Josephson-coupled rotors on a graph of six sites and seven bonds

Each site has an angle θᵢ of period 2π, with Lᵢ = −i∂/∂θᵢ and θᵢⱼ = θᵢ − θⱼ. Enclose the lowest eigenvalue E₀ of
  (a) H = 2L₁² + L₂² + L₃² + L₄² + L₅² + L₆² − 8 cos θ₁₂ − 60 cos θ₂₃ − 8 cos θ₃₄ − 8 cos θ₃₅ − 60 cos θ₃₆ − 60 cos θ₄₆ − 60 cos θ₅₆
  (b) H = L₁² + L₂² + 2L₃² + L₄² + L₅² + 2L₆² − 40 cos θ₁₂ − 12 cos θ₂₃ − 60 cos θ₃₄ − 60 cos θ₃₅ − 12 cos θ₃₆ − 12 cos θ₄₆ − 12 cos θ₅₆
  (c) H = L₁² + L₂² + L₃² + L₄² + L₅² + L₆² − 8 cos θ₁₂ − 60 cos θ₂₃ − 8 cos θ₃₄ − 60 cos θ₃₅ − 8 cos θ₃₆ − 8 cos θ₄₆ − 60 cos θ₅₆
  (d) H = 3L₁² + 3L₂² + L₃² + 3L₄² + 3L₅² + L₆² − 8 cos θ₁₂ − 60 cos θ₂₃ − 40 cos θ₃₄ − 40 cos θ₃₅ − 60 cos θ₃₆ − 60 cos θ₄₆ − 60 cos θ₅₆

Bounds are rounded outwards (lower ones down, upper ones up). Percentages come from the rounded numbers as printed.

(a) For positive ψ, the least value of Hψ/ψ is a lower bound (Barta). Take ln ψ = (1/2) cos θ₁₂ + 3 cos θ₂₃ + (1/2) cos θ₃₄ + (1/2) cos θ₃₅ + 2 cos θ₃₆ + (5/2) cos θ₄₆ + (5/2) cos θ₅₆. With aᵢⱼ for its coefficients and sᵢ = Σⱼ aᵢⱼ, Lᵢ²ψ/ψ = Σⱼ aᵢⱼ cos θᵢⱼ − (Σⱼ aᵢⱼ sin θᵢⱼ)², and by Cauchy–Schwarz the square is at most sᵢΣⱼ aᵢⱼ sin²θᵢⱼ. The sites have s = 1/2, 7/2, 6, 3, 3, 7. For H = Σ CᵢLᵢ² − Σ Jᵢⱼ cos θᵢⱼ, a bond with cosine c then contributes at least −aᵢⱼ(Cᵢsᵢ + Cⱼsⱼ)(1 − c²) − [Jᵢⱼ − aᵢⱼ(Cᵢ + Cⱼ)]c:
  1–2: −(9/4)(1 − c²) − (13/2)c ≥ −13/2, at c = 1
  2–3: −(57/2)(1 − c²) − 54c ≥ −2055/38, at c = 18/19
  3–4, 3–5: −(9/2)(1 − c²) − 7c ≥ −65/9, at c = 7/9
  3–6: −26(1 − c²) − 56c ≥ −56, at c = 1
  4–6, 5–6: −25(1 − c²) − 55c ≥ −55, at c = 1
Adding the minima, E₀ ≥ −241.0234.

For an upper bound, take cos⁴(θ₁₂/2) cos¹⁴(θ₂₃/2) cos¹⁶(θ₃₆/2) cos¹⁶(θ₄₆/2) cos¹⁶(θ₅₆/2). These bonds form a tree, so their angles are independent. A power n has ⟨cos θ⟩ = n/(n + 1), and adds n²/(8n − 4) to ⟨L²⟩ at each end. A bond outside the tree has the product of these means along its path, as the sines average to 0. So ⟨H⟩ = 3·(4/7) + 2·(49/27) + 2·(64/31) + 2·(64/31) + 2·(64/31) − 8·(4/5) − 60·(14/15) − 8·(16/17)·(16/17) − 8·(16/17)·(16/17) − 60·(16/17) − 60·(16/17) − 60·(16/17) ≤ −228.2537.

Hence −241.0234 ≤ E₀ ≤ −228.2537, a gap of 36% of the trial energy's height above the classical minimum (264 − 228.2537 = 35.7463).

(b) Take ln ψ = 3 cos θ₁₂ + (1/2) cos θ₂₃ + 2 cos θ₃₄ + 2 cos θ₃₅ + (1/2) cos θ₃₆ + (1/2) cos θ₄₆ + cos θ₅₆. The sites have s = 3, 7/2, 5, 5/2, 3, 2. The bonds give
  1–2: −(39/2)(1 − c²) − 34c ≥ −2677/78, at c = 34/39
  2–3: −(27/4)(1 − c²) − (21/2)c ≥ −65/6, at c = 7/9
  3–4: −25(1 − c²) − 54c ≥ −54, at c = 1
  3–5: −26(1 − c²) − 54c ≥ −54, at c = 1
  3–6: −7(1 − c²) − 10c ≥ −74/7, at c = 5/7
  4–6: −(13/4)(1 − c²) − (21/2)c ≥ −21/2, at c = 1
  5–6: −7(1 − c²) − 9c ≥ −277/28, at c = 9/14
Adding the minima, E₀ ≥ −184.1182.

For an upper bound, take cos¹²(θ₁₂/2) cos⁴(θ₂₃/2) cos¹²(θ₃₄/2) cos¹²(θ₃₅/2) cos⁸(θ₃₆/2). So ⟨H⟩ = 2·(36/23) + 3·(4/7) + 3·(36/23) + 3·(36/23) + 4·(16/15) − 40·(12/13) − 12·(4/5) − 60·(12/13) − 60·(12/13) − 12·(8/9) − 12·(12/13)·(8/9) − 12·(12/13)·(8/9) ≤ −169.1485.

Hence −184.1182 ≤ E₀ ≤ −169.1485, a gap of 39% of the trial energy's height above the classical minimum (208 − 169.1485 = 38.8515).

(c) Take ln ψ = (1/2) cos θ₁₂ + 3 cos θ₂₃ + (1/2) cos θ₃₄ + (5/2) cos θ₃₅ + (1/2) cos θ₃₆ + (1/2) cos θ₄₆ + 3 cos θ₅₆. The sites have s = 1/2, 7/2, 13/2, 1, 11/2, 4. The bonds give
  1–2: −2(1 − c²) − 7c ≥ −7, at c = 1
  2–3: −30(1 − c²) − 54c ≥ −543/10, at c = 9/10
  3–4: −(15/4)(1 − c²) − 7c ≥ −421/60, at c = 14/15
  3–5: −30(1 − c²) − 55c ≥ −1325/24, at c = 11/12
  3–6: −(21/4)(1 − c²) − 7c ≥ −91/12, at c = 2/3
  4–6: −(5/2)(1 − c²) − 7c ≥ −7, at c = 1
  5–6: −(57/2)(1 − c²) − 54c ≥ −2055/38, at c = 18/19
Adding the minima, E₀ ≥ −192.1873.

For an upper bound, take cos⁴(θ₁₂/2) cos¹⁴(θ₂₃/2) cos⁶(θ₃₄/2) cos¹⁶(θ₃₅/2) cos¹⁶(θ₅₆/2). So ⟨H⟩ = 2·(4/7) + 2·(49/27) + 2·(9/11) + 2·(64/31) + 2·(64/31) − 8·(4/5) − 60·(14/15) − 8·(6/7) − 60·(16/17) − 8·(16/17)·(16/17) − 8·(6/7)·(16/17)·(16/17) − 60·(16/17) ≤ −180.6920.

Hence −192.1873 ≤ E₀ ≤ −180.6920, a gap of 37% of the trial energy's height above the classical minimum (212 − 180.692 = 31.308).

(d) Take ln ψ = (1/2) cos θ₁₂ + 2 cos θ₂₃ + cos θ₃₄ + cos θ₃₅ + 2 cos θ₃₆ + 2 cos θ₄₆ + 2 cos θ₅₆. The sites have s = 1/2, 5/2, 6, 3, 3, 6. The bonds give
  1–2: −(9/2)(1 − c²) − 5c ≥ −53/9, at c = 5/9
  2–3: −27(1 − c²) − 52c ≥ −1405/27, at c = 26/27
  3–4, 3–5: −15(1 − c²) − 36c ≥ −36, at c = 1
  3–6: −24(1 − c²) − 56c ≥ −56, at c = 1
  4–6, 5–6: −30(1 − c²) − 52c ≥ −788/15, at c = 13/15
Adding the minima, E₀ ≥ −290.9926.

For an upper bound, take cos²(θ₁₂/2) cos¹⁰(θ₂₃/2) cos²⁰(θ₃₆/2) cos¹⁴(θ₄₆/2) cos¹⁴(θ₅₆/2). So ⟨H⟩ = 6·(1/3) + 4·(25/19) + 2·(100/39) + 4·(49/27) + 4·(49/27) − 8·(2/3) − 60·(10/11) − 40·(20/21)·(14/15) − 40·(20/21)·(14/15) − 60·(20/21) − 60·(14/15) − 60·(14/15) ≤ −273.2228.

Hence −290.9926 ≤ E₀ ≤ −273.2228, a gap of 32% of the trial energy's height above the classical minimum (328 − 273.2228 = 54.7772).